Second-order bounds on the dipole moment μ_z of SeO₂

SeO₂ lies in the yz plane, with z pointing from Se along the bisector of its two equal bonds. It has Se–O = 1.61 Å and ∠OSeO = 115°. Ĥ is the Coulomb Hamiltonian of 16 electrons (34 more are frozen) in 11 orbitals: 5b₂² 10a₁² 6b₂² 11a₁² 4b₁² 7b₂² 12a₁² 2a₂² of Hartree–Fock (RHF) in cc-pVDZ, and the 3 virtual combinations closest to the STO-3G space. Its rounded integrals define a finite-basis problem, not the continuum one. Energies are in Eh, with totals counted from E(RHF) = −2549.409 Eh. The Fock levels are 5b₂ −1.322 (83% on O), 10a₁ −0.858 (51% on Se), 6b₂ −0.630 (78% on O), 11a₁ −0.624 (62% on O), 4b₁ −0.589 (54% on O), 7b₂ −0.500 (100% on O), 12a₁ −0.467 (73% on O), 2a₂ −0.465 (100% on O), 5b₁ 0.029 (54% on Se), 13a₁ 0.332 (53% on Se) and 8b₂ 0.372 (62% on Se). Percentages are uncertified weights of orbitals on sets of like atoms and, below, of vectors in excitations i → a of the RHF determinant (only the largest are listed).

ψ is the lowest of 2351 ¹A₁ states (in C₂v), and A is the dipole moment μ_z, Σqz over all charges q, about the centre of nuclear charge (in D). Operators are projected on these states. Enclose ⟨A⟩ in ψ with a width quadratic in the error of the trial states φ: Ritz vectors in the Hartree–Fock determinant's Krylov spaces. A sharp floor under the second level may be used. Bounds are rounded outwards. Widths are taken from the printed bounds; other table entries, intermediate steps and diagnostics use unrounded values.

As exceptions, shares of the width and ratios quoted in the text come from the printed numbers. The bound s on the sine of φ's angle to ψ is rounded up.

The one-electron matrix of A has the rounded eigenvalues −4.53, −3.46, −2.81, −2.59, −2.55, −2.51, −1.6, −1.3, 1.14, 2.01, 4.07, and the frozen electrons add 22.21. Filling the unrounded ones from either end with 8 pairs gives A₋ = −20.6 ≤ A ≤ A₊ = 15.6. The second ¹A₁ level (48% 4b₁ → 5b₁), rounded down, is β = 0.159. A verified Cholesky factorization of Ĥ − β plus a rank-one term proves that only ψ lies below it (this step needs the whole matrix, and is not timed below). Let E and a be the means in φ, r = (Ĥ − E)φ, σ = ‖r‖ and f = (A − a)φ. By Temple and Eckart, the sine of φ's angle to ψ is at most s = σ/√(σ² + (β − E)²).

For x ⊥ φ, subtracting [Ĥ, |x⟩⟨φ| − |φ⟩⟨x|] from A leaves ⟨A⟩ unchanged since ψ is an eigenstate (the hypervirial theorem). In φ, the mean becomes a′ = a − 2⟨r, x⟩ and the spread ρ = ‖f − Kx‖, where K is Ĥ − E projected off φ. Splitting ψ along and across φ then puts ⟨A⟩ between a′ ∓ 2sρ + s²(A∓ − a′ ∓ 2σ‖x‖), and solving Kx ≈ f removes the term linear in s.

Krylov 12 has E = −0.1398 and σ = 0.004723, so s = 0.004723/√(0.004723² + 0.2988²) ≈ 0.0159. It has a = −2.84065, ‖f‖ = 3.932 and ⟨r, f⟩ = 0.000241. On f, K has mean 0.73077 and root mean square 0.76245, so the best multiple is x = (0.73077/0.76245²) f = 1.26 f, with ρ = 3.932×√(1 − (0.73077/0.76245)²) ≈ 1.12. With x minimizing ρ among m vectors f, Kf, …:
m | ms | ρ | ‖x‖ | a′ | 2sρ | lower | upper
0 | – | 3.93 | 0 | −2.84065 | 0.124 | −2.97 | −2.71
1 | 11 | 1.12 | 4.94 | −2.84125 | 0.0355 | −2.882 | −2.801
2 | 23 | 0.623 | 5.59 | −2.84016 | 0.0197 | −2.865 | −2.815
4 | 38 | 0.363 | 5.99 | −2.83917 | 0.0115 | −2.856 | −2.823
8 | 59 | 0.0642 | 6.38 | −2.83746 | 0.00203 | −2.844 | −2.830
16 | 90 | 0.00215 | 6.41 | −2.83717 | 6.81×10⁻⁵ | −2.8417 | −2.8324
32 | 140 | 9.89×10⁻⁷ | 6.41 | −2.83718 | 3.13×10⁻⁸ | −2.8417 | −2.8325

At m = 16 the bounds are −2.83717 − 6.81×10⁻⁵ − 0.000250×(17.76 + 0.061) and −2.83717 + 6.81×10⁻⁵ + 0.000250×(18.44 + 0.061). The two terms in ρ are then 1.5% of the width, against 95% at m = 0. The last x is 44% 4b₁ → 5b₁, 16% 6b₂ → 8b₂ and 11% 12a₁ → 13a₁, and its largest contributions to a′ − a are 0.0037 (4b₁ → 5b₁), 0.0025 (2a₂² → 5b₁²) and −0.0024 (7b₂ → 8b₂).

Diagonalization gives −2.83714, from which these errors are counted. Each row uses the first m within 15% of its best width, and the last column divides its width by 0.611, the distance from RHF's −3.448 to the uncertified true −2.837 (A₋ or A₊ marks a bound no better than that):
φ | dimension | σ | s | error of a | of the last a′ | width at m = 0 | m used | lower | upper | relative width
RHF | 1 | 0.434 | 0.939 | −0.61 | 0.42 | 36 | 0 | A₋ | A₊ | 59
Krylov 2 | 2 | 0.224 | 0.644 | −0.49 | 0.037 | 26 | 2 | −13 | 8 | 34
Krylov 4 | 4 | 0.0941 | 0.307 | −0.29 | −0.0062 | 8.2 | 8 | −4.8 | −0.9 | 6.4
Krylov 6 | 6 | 0.0515 | 0.171 | −0.11 | −0.0052 | 3.8 | 8 | −3.5 | −2.2 | 2.1
Krylov 8 | 8 | 0.0280 | 0.0935 | −0.021 | −0.0020 | 1.9 | 8 | −3.02 | −2.66 | 0.59
Krylov 12 | 12 | 0.00472 | 0.0159 | −0.0035 | −3.9×10⁻⁵ | 0.26 | 16 | −2.8417 | −2.8324 | 0.015
Krylov 16 | 16 | 0.00105 | 0.00353 | −0.0024 | −2.1×10⁻⁶ | 0.057 | 16 | −2.83738 | −2.83689 | 0.00080

For RHF the commutator gains less than 15%. From Krylov 2 to Krylov 16, s falls 180-fold, the plain width 460-fold and the corrected one 43000-fold. The RHF value, −3.448205, is first excluded by Krylov 8, and Krylov 16 proves that correlation in this space raises ⟨A⟩ by 0.61082 to 0.61132 D. ⟨A⟩ is negative, as Krylov 4 is the first to prove. Of the uncertified shift, 0.611, changes of occupation (chiefly 4b₁ −0.043, 2a₂ −0.098, 5b₁ +0.145, 13a₁ +0.062 and 8b₂ +0.047) supply 0.362. The other 0.249 is off-diagonal, A_pq times the density matrix, with its largest terms from 4b₁–5b₁ (2×1.93×0.128 ≈ 0.49) and 12a₁–13a₁ (2×1.01×(−0.0905) ≈ −0.18).

Changing Se–O from 1.61 Å, with new orbitals, Krylov 16 gives:
Se–O | RHF | range | s | m | ρ | a′ | lower | upper
1.40 Å | −2.63 | [−18.3, 16.5] | 0.00068 | 16 | 0.00042 | −2.251049 | −2.251057 | −2.251039
1.90 Å | −3.85 | [−24, 14.8] | 0.031 | 16 | 0.011 | −2.940 | −2.961 | −2.922
2.20 Å | −3.11 | [−27.8, 15.4] | 0.46 | 4 | 0.61 | −2 | −9 | 3
2.60 Å | −1.7 | [−32.5, 16.9] | no bound | – | – | – | – | –